Casimir inequalities for a spin-(1, 3/2, ½) Heisenberg strip with three sites, one triangle and one hexagon per cell

Each cell n ∈ ℤ has spins aₙ, bₙ and cₙ of lengths 1, 3/2 and ½ (ħ = 1), and

H = Σₙ [aₙ·bₙ + aₙ·aₙ₊₁ + aₙ·bₙ₊₁ + bₙ·cₙ₊₁ + cₙ·aₙ₊₂].

Bound the ground-state energy per cell, e, in exact rationals by adding angular momenta.

Bounds are rounded outwards (lower ones down, upper ones up), but a fraction's decimal after ≈ is rounded to the nearest. The gap and percentages come from the printed bounds.

Averaged over n, let x = ⟨aₙ·bₙ⟩, y = ⟨aₙ·aₙ₊₁⟩, z = ⟨aₙ·bₙ₊₁⟩, u = ⟨bₙ·cₙ₊₁⟩ and v = ⟨cₙ·aₙ₊₂⟩, so that e = x + y + z + u + v. A block here is two groups of spins, with one coupling inside each and one between them. The pairs in a group of total length A add up to [A(A + 1) − Σs(s + 1)]/2, and groups of lengths A ≥ B have a scalar product in [−B(A + 1), AB]. A block's lowest level is a linear inequality on the means, and a linear program combines these.

Single bonds give x ≥ −5/2, y ≥ −2, z ≥ −5/2, u ≥ −5/4 and v ≥ −1, so e ≥ −5/2 − 2 − 5/2 − 5/4 − 1 = −37/4 = −9.25.

Blocks of three spins:
- (a₁ + a₂ + b₂)² ≥ 3/4 (spin ½ or more) puts its three pairs' sum at or above (3/4 − 2×2 − 15/4)/2, so x + y + z ≥ −7/2 (the last optimum had −7).
- c₂·(b₁ + a₄) ≥ −½×(5/2 + 1), so u + v ≥ −7/4 (was −9/4).
Then e = (x + y + z) + (u + v) ≥ −7/2 − 7/4 = −21/4 = −5.25. An optimal point is x = −5/2, y = 0, z = −1, u = −5/4, v = −1/2. Such blocks of four, five or six gain nothing in x, y, z, u and v alone.

All two-group blocks of up to six among nine consecutive spins (ordered a₁, b₁, c₁, a₂, …), with 24 unknowns, give e ≥ −5.0457 from 15 inequalities, a separate certificate that is not printed.

From above, take products of blocks in which two groups at full length are coupled to their least total spin. The projection theorem gives the moments, and a bond between blocks has their product. Periods of 1, 2 and 3 cells were searched.
- Single spins, repeated every cell: point a₁, c₁ up and b₁ down. Then x = −3/2, y = 1, z = −3/2, u = −3/4 and v = 1/2, so e ≤ −9/4 = −2.25.
- Pairs, repeated every two cells: couple b₁ with c₂ to total spin 1, pointing down, so that ⟨b₁·c₂⟩ = −5/4, ⟨bᶻ₁⟩ = −5/4 and ⟨cᶻ₂⟩ = 1/4; couple a₃ with c₁ to total spin ½, pointing up, so that ⟨c₁·a₃⟩ = −1, ⟨aᶻ₃⟩ = 2/3 and ⟨cᶻ₁⟩ = −1/6; couple b₂ with a₂ to total spin ½, pointing down, so that ⟨a₂·b₂⟩ = −5/2, ⟨bᶻ₂⟩ = −5/6 and ⟨aᶻ₂⟩ = 1/3. Then x = (−5/6 − 5/2)/2 = −5/3, y = 2/9, z = (−5/9 − 5/12)/2 = −35/72, u = (−5/4 + 5/36)/2 = −5/9 and v = (−1 + 1/12)/2 = −11/24, so e ≤ −53/18 ≈ −2.9444.
- Up to five spins, repeated every cell: couple a₁ + c₂ (spin 3/2) with b₁ to a singlet, so that ⟨a₁·b₁⟩ = −5/2 and ⟨b₁·c₂⟩ = −5/4. Then x = −5/2, y = 0, z = 0, u = −5/4 and v = 0, so e ≤ −15/4 = −3.75.

Numerically, locally translation-invariant density matrices on 8 spins certify e ≥ −5.346 (2 s for the best cluster tried), and a matrix-product state of bond dimension 32 certifies e ≤ −4.414 (2 s). The gap between the rational bounds −5.0457 (from all two-group blocks) and −15/4 is 1.30, about 29% of |e| ≈ 4.414.

The matrix-product state has x = −1.758, y = 0.407, z = −1.587, u = −1.036 and v = −0.441 (uncertified). Its excess over −21/4, which includes its own error, is the sum of each inequality's slack times its multiplier:

inequality | slack | multiplier | product
x + y + z ≥ −7/2 | 0.562 | 1 | 0.562
u + v ≥ −7/4 | 0.273 | 1 | 0.273

These products, from the rounded means, add up to 0.835.

With coupling J on the v bonds, e = x + y + z + u + Jv. Leaving out the uncoupled pairs, the inequalities above give:

J | optimal x, y, z, u, v | e ≥
0 to 1 | −1, −1, −3/2, −5/4, −1/2 | −19/4 − (1/2)J
1 to 4 | −1, −1, −3/2, −3/4, −1 | −17/4 − J